Bound states of a waveguide link with two leads

← A · B →
· C D E ·
· F G · ·

The lettered columns are 4, 5 and 4 wide, and the rows, from the top, 4, 5 and 3 high. Each arrow continues its row or column to infinity. With hard walls, bound the eigenvalues λₙ of −∇² below the continuum.

Bounds are rounded outwards (lower ones down, upper ones up). Gaps and binding energies come from the printed numbers.

The leads are 4 wide, so the continuum's edge is π²/16 = 0.6168503. Cutting off the leads and separating these pieces, with Neumann conditions on all sides that aren't entirely wall, can only lower any level that lies below the edge:

piece | size | hard on | levels/π²
A | 4×4 | right, top | (1/8)² + (1/8)² = 1/32; too high: (1/8)² + (3/8)² = 5/32
BE | 4×9 | bottom, top | 0 + (1/9)² = 1/81; 0 + (2/9)² = 4/81; too high: (1/4)² + (1/9)² = 97/1296
CDFG | 9×8 | left, bottom | (1/18)² + (1/16)² = 145/20736; (1/6)² + (1/16)² = 73/2304; (1/18)² + (3/16)² = 793/20736; too high: (1/6)² + (3/16)² = 145/2304

With six values below 1/16, at most six levels lie there. Hard walls around CDFG (9×8, with 145/5184) prove at least one.

Cut each lead off. A hard wall at the cut raises the levels. A Robin wall with the coefficient κ = √(t − ε), where t is that lead's threshold, can only lower any level that lies below the energy ε. With ε at the edge, finite elements (Lehmann–Goerisch from below, Ritz from above) bracket the count:

lead kept, in widths | Robin levels ≥ | hard levels ≤ | count | time
0 | 0.2423, 0.4242, 0.4987, 0.5709, 0.7117 | 0.2442, 0.4548, 0.6109, 0.6934 | 3 to 4 | 0.3 s
1/2 | 0.2433, 0.4409, 0.5364, 0.5895, 0.6910 | 0.2435, 0.4455, 0.5693, 0.6424 | 3 to 4 | 0.3 s
3/2 | 0.2433, 0.4431, 0.5481, 0.5974, 0.6566 | 0.2434, 0.4434, 0.5521, 0.6112, 0.7048 | 4 | 0.4 s

Putting ε at each level gives the lower bounds below, and trial tails that decay at the rate κ give the upper ones. Binding is the edge minus the upper bound.

n | κ | lower | upper | binding/edge | gap/binding
1 | 0.611 | 0.243394 | 0.243396 | 60.5% | 0.00054%
2 | 0.4166 | 0.443241 | 0.443249 | 28.1% | 0.0046%
3 | 0.2584 | 0.549988 | 0.550011 | 10.8% | 0.034%
4 | 0.1212 | 0.602142 | 0.602155 | 2.38% | 0.088%

So exactly four levels lie below the edge. The maps give the trial probabilities in percent (uncertified), with the sign of ψ, or ± where both signs matter.

n = 1, with under 1% in the leads:
 1  · <1
26 50  3
 7 13  ·

n = 2, with 2% in the leads:
 −3   ·  +9
−18 ±25 +38
 −4  ±1   ·

n = 3, with 16% in the leads:
+28   · +11
+20  ±7  +8
 −1  −9   ·

n = 4, with 41% in the leads:
 −9   · +22
 ±7 −10  ±3
 +6  ±2   ·